Heisenberg triangular-lattice fragment of seven spins with a staggered mode

With Pauli matrices X, Y, Z, and no cut-off on the quanta, whose energy is the unit,
H = h + a†a + gV(a + a†), g = 0.2,
h = 0.5(Z₁ + Z₂ + Z₃ + Z₄ + Z₅ + Z₆ + Z₇) + X₁X₂ + Y₁Y₂ + Z₁Z₂ + X₂X₃ + Y₂Y₃ + Z₂Z₃ + X₃X₄ + Y₃Y₄ + Z₃Z₄ + X₃X₇ + Y₃Y₇ + Z₃Z₇ + X₄X₅ + Y₄Y₅ + Z₄Z₅ + X₄X₆ + Y₄Y₆ + Z₄Z₆ + X₅X₆ + Y₅Y₆ + Z₅Z₆,
V = Z₁ − Z₂ + Z₃ − Z₄ + Z₅ + Z₆ − Z₇.
Enclose the lowest energy E.

Bounds are rounded outwards (lower ones down, upper ones up). Gaps come from the printed numbers.

h has the lowest level −10.9186. With |A|² = A†A, dropping |a + gV|² leaves h − 0.04V² ≥ −11.466, where
V² = 7 − 2(Z₁Z₂ − Z₁Z₃ + Z₁Z₄ − Z₁Z₅ − Z₁Z₆ + Z₁Z₇ + Z₂Z₃ − Z₂Z₄ + Z₂Z₅ + Z₂Z₆ − Z₂Z₇ + Z₃Z₄ − Z₃Z₅ − Z₃Z₆ + Z₃Z₇ + Z₄Z₅ + Z₄Z₆ − Z₄Z₇ − Z₅Z₆ + Z₅Z₇ + Z₆Z₇).
The bound ignores the commutators
C = [h, V] = 4i(X₁Y₂ − Y₁X₂ − X₂Y₃ + Y₂X₃ + X₃Y₄ − Y₃X₄ + X₃Y₇ − Y₃X₇ − X₄Y₅ + Y₄X₅ − X₄Y₆ + Y₄X₆),
D = [V, C] = −16(X₁X₂ + Y₁Y₂ + X₂X₃ + Y₂Y₃ + X₃X₄ + Y₃Y₄ + X₃X₇ + Y₃Y₇ + X₄X₅ + Y₄Y₅ + X₄X₆ + Y₄Y₆),
C†C = 192 − 32(Z₁Z₂ − X₁X₃ − Y₁Y₃ + Z₂Z₃ − X₂X₄ − Y₂Y₄ − X₂X₇ − Y₂Y₇ + Z₃Z₄ − X₃X₅ − Y₃Y₅ − X₃X₆ − Y₃Y₆ + Z₃Z₇ + Z₄Z₅ + Z₄Z₆ − X₄X₇ − Y₄Y₇ − X₅X₆ − Y₅Y₆) + 32(X₁Y₂X₃Y₄ − X₁Y₂Y₃X₄ − Y₁X₂X₃Y₄ + Y₁X₂Y₃X₄ + X₁Y₂X₃Y₇ − X₁Y₂Y₃X₇ − Y₁X₂X₃Y₇ + Y₁X₂Y₃X₇ − X₁Y₂X₄Y₅ + X₁Y₂Y₄X₅ + Y₁X₂X₄Y₅ − Y₁X₂Y₄X₅ − X₁Y₂X₄Y₆ + X₁Y₂Y₄X₆ + Y₁X₂X₄Y₆ − Y₁X₂Y₄X₆ + X₂Y₃X₄Y₅ − X₂Y₃Y₄X₅ − Y₂X₃X₄Y₅ + Y₂X₃Y₄X₅ + X₂Y₃X₄Y₆ − X₂Y₃Y₄X₆ − Y₂X₃X₄Y₆ + Y₂X₃Y₄X₆ − X₃X₄Y₅Y₇ + X₃Y₄X₅Y₇ + Y₃X₄Y₅X₇ − Y₃Y₄X₅X₇ − X₃X₄Y₆Y₇ + X₃Y₄X₆Y₇ + Y₃X₄Y₆X₇ − Y₃Y₄X₆X₇).

Eigenstates have ⟨[H, Va]⟩ = ⟨(C − V)a − gV²⟩ = 0. Adding cg times this and its adjoint turns the square into |a + g(1 − c)V − gcC|², and leaves h − g²[(1 + c²)V² − c(1 − c)D + c²C†C]. Its lowest level, a lower bound on E for any c, is at least −11.387 at c = 0.03, −11.347 at 0.05, −11.291 at 0.1, −11.299 at 0.15 and −11.373 at 0.2 (near the best of eleven values tried, 80 ms in all). For c = 0.1 the operator is
h − 0.0404V² + 0.0036D − 0.0004C†C.

The adiabatic bound works with the coordinate q = (a + a†)/2 instead. The zero-point energy of an oscillator of frequency κ gives a†a ≥ (1 − κ²)q² − (1 − κ)/2, and what is left can be minimized at each q. The lowest level of h + 0.4qV is concave in q, so it lies above its chords, and its slope is at most 2.8 in size. At q = −1.6, −1.4, …, 1.6 it is at least −12.888, −12.588, −12.299, −12.023, −11.761, −11.516, −11.292, −11.092, −10.919, −10.777, −10.825, −11.129, −11.468, −11.837, −12.227, −12.636, −13.059. With κ = 0.45 the worst piece is −10.781 + 1.225q + 0.7975q² − 0.275, at q ≈ −0.768, so E ≥ −11.527. A finer and wider grid gives −11.525 at κ = 0.45, and a coherent state at q = −0.6 gives E ≤ −11.155.

Ritz gives −11.130 with 1 quantum, −11.193 with 2 and −11.21286 with 4. From below, E ≥ x if every 128×128 pivot Fₙ = h + n − x − (n + 1)g²VFₙ₊₁⁻¹V is positive, where a completed square shows Fₙ ≥ n/2 for large n. With that and Ritz at 20 quanta, E is in [−11.2134722, −11.2134721] (0.5 s). Relative to the shift from h's level (≈ 0.295) the gaps are 86% (square), 26% (commutator) and 106% (adiabatic).

uncertified means | h | V² | D | C†C
lowest level at c = 0 | −10.88 | 14.59 | 75.30 | 220.24
at c = 0.1 | −10.86 | 14.99 | 74.22 | 221.27
Ritz state, with ⟨a†a⟩ ≈ 0.32 | −10.80 | 15.23 | 72.77 | 231.29

As g varies, with the lower bounds on the left:
g | square | commutator (c) | adiabatic (κ) | E | coherent state
0.05 | −10.951 | −10.939 (0.1) | −11.027 (0.88) | [−10.934, −10.933] | −10.928
0.1 | −11.049 | −11.002 (0.1) | −11.157 (0.75) | [−10.980, −10.979] | −10.961
0.15 | −11.218 | −11.115 (0.1) | −11.317 (0.6) | [−11.067, −11.066] | −11.028
0.2 | −11.466 | −11.291 (0.1) | −11.525 (0.45) | [−11.214, −11.213] | −11.155
0.3 | −12.827 | −12.481 (0.1) | −12.812 (0.1) | [−12.372, −12.371] | −12.329
0.4 | −15.507 | −15.180 (0.05) | −15.571 (0.05) | [−15.103, −15.102] | −15.078